The magnetization curve of the spin-½ Heisenberg chain with pendant triangles

Each cell n ∈ ℤ has spins aₙ, bₙ and cₙ of length ½ (ħ = 1), and

H = H₀ − h Sᶻ_total, with H₀ = Σₙ [aₙ·aₙ₊₁ + 1.5 (aₙ·bₙ + aₙ·cₙ + bₙ·cₙ)].

Bound M, the ground state's Sᶻ per cell, for h ≥ 0.

Bounds on energies, M and h are rounded outwards (lower ones down, upper ones up). Widths come from the printed bounds.

Let e(h) be the ground-state energy per cell. At h = 1.8, the translates of

K = a₁·a₂ + 1.5 a₁·b₁ + 1.5 a₁·c₁ + 1.5 b₁·c₁ − 1.75 aᶻ₁ − 0.05 aᶻ₂ − 1.8 bᶻ₁ − 1.8 cᶻ₁

add up to H. The sectors of K begin at 4.075 for total Sᶻ = −2 (1 state), −0.342 for −1 (4), −2.361 for 0 (6), −2.4571 for 1 (4) and −1.325 for 2 (1). So e(1.8) ≥ −2.458.

Below, L ≤ e comes in the same way from clusters of up to ten spins, with the best added operator that cancels between translates. These are separate certificates, which are not printed, and L(1.8) = −2.2219 improves on the bound from K. A matrix-product state with ⟨H₀⟩ ≤ ε and magnetization m (both rounded safely) gives e ≤ U = ε − hm, rounded up. Reversing all spins shows that M ≥ 0 for h > 0. A ground state at h is a trial state at h′, so (h′ − h)M ≤ U(h) − L(h′), and the best h′ on each side gives the last column. A cluster certificate proves M = 1.5 for h > 3.862.

h | ε | m | U | L | proved M
0 | −1.568 | 0 | −1.568 | −1.62501 | within ±0.099
0.3 | −1.5627 | 0.0348 | −1.5731 | −1.62501 | 0 to 0.19
0.6 | −1.3195 | 0.5 | −1.6195 | −1.6274 | 0 to 0.51
0.9 | −1.3195 | 0.5 | −1.7695 | −1.7719 | 0.473 to 0.503
1.2 | −1.3195 | 0.5 | −1.9195 | −1.9219 | 0.492 to 0.504
1.5 | −1.3195 | 0.5 | −2.0695 | −2.0719 | 0.496 to 0.508
1.8 | −1.3195 | 0.5 | −2.2195 | −2.2219 | 0.49 to 0.78
2.1 | −0.4522 | 0.9356 | −2.4169 | −2.451 | 0.65 to 1.06
2.4 | −0.2988 | 1.004 | −2.7084 | −2.75 | 0.85 to 1.11
2.7 | −0.1489 | 1.0628 | −3.0184 | −3.052 | 0.94 to 1.18
3 | 0.023 | 1.1231 | −3.3463 | −3.373 | 0.99 to 1.25
3.3 | 0.2397 | 1.1918 | −3.6932 | −3.721 | 1.06 to 1.31
3.6 | 0.554 | 1.2826 | −4.0633 | −4.093 | 1.15 to 1.38
3.9 | 1.375 | 1.5 | −4.475 | −4.475 | 1.5

The trial energy −1.3195 − 0.5h exceeds L(0.6) by at most 0.0079 and L(1.8) by at most 0.0024, so 0.5 − 0.0079/(h − 0.6) ≤ M ≤ 0.5 + 0.0024/(1.8 − h) in between. For 0.9 ≤ h ≤ 1.5, this keeps M within 0.473 to 0.508, where 1/2 is 1/3 of saturation. The trial state at h = 0.6 has, averaged over n, ⟨aᶻₙ⟩ = 0.082, ⟨bᶻₙ⟩ = 0.209, ⟨cᶻₙ⟩ = 0.209, ⟨aₙ·aₙ₊₁⟩ = −0.284, ⟨aₙ·bₙ⟩ = −0.220, ⟨aₙ·cₙ⟩ = −0.220 and ⟨bₙ·cₙ⟩ = −0.250.

At h = 1.2, the rows 0.9 and 1.8 give (−1.7719 + 1.9195)/0.3 ≤ M ≤ (−1.9195 + 2.2219)/0.6. That interval depends on the cluster (a run of sites in the order a₁, b₁, c₁, a₂, …) as follows. The row a₁…a₂ beats the −2.458 of K on the same cluster, because K has only simple weights and no other added operator.

best of up to three clusters of each length, by the sum of both L | L(0.9) | L(1.8) | M(1.2) | width, as a part of saturation | time
a₁…a₂ | −1.942 | −2.44 | 0 to 0.87 | 58% | 0.04 s
a₁…b₂ | −1.938 | −2.416 | 0 to 0.83 | 55% | 0.06 s
a₁…c₂ | −1.879 | −2.356 | 0.13 to 0.73 | 40% | 0.07 s
a₁…a₃ | −1.7746 | −2.2266 | 0.483 to 0.512 | 1.9% | 0.1 s
a₁…b₃ | −1.774 | −2.2249 | 0.485 to 0.509 | 1.6% | 0.3 s
a₁…c₃ | −1.7731 | −2.2223 | 0.488 to 0.505 | 1.1% | 1 s
first table (up to 10 spins) | −1.7719 | −2.2219 | 0.492 to 0.504 | 0.80% | 8 s

The rounded table can't prove an exactly flat plateau, but it limits how wide one can be. A state of magnetization M has ⟨H₀⟩ ≥ L + hM for every row of the first table. To be a ground state it must lie at or below every trial energy, which is possible only between the fields listed here for chosen values of M.

M | ⟨H₀⟩ ≥ | lowest h | highest h
0 | −1.62501 | 0 | (−1.3195 + 1.62501)/0.5 ≤ 0.62
1/2 | −1.3219 | (−1.3219 + 1.5627)/(0.5 − 0.0348) ≥ 0.51 | (−0.4522 + 1.3219)/(0.9356 − 0.5) ≤ 2.00
1 | −0.35 | (−0.35 + 1.3195)/(1 − 0.5) ≥ 1.93 | (0.023 + 0.35)/(1.1231 − 1) ≤ 3.04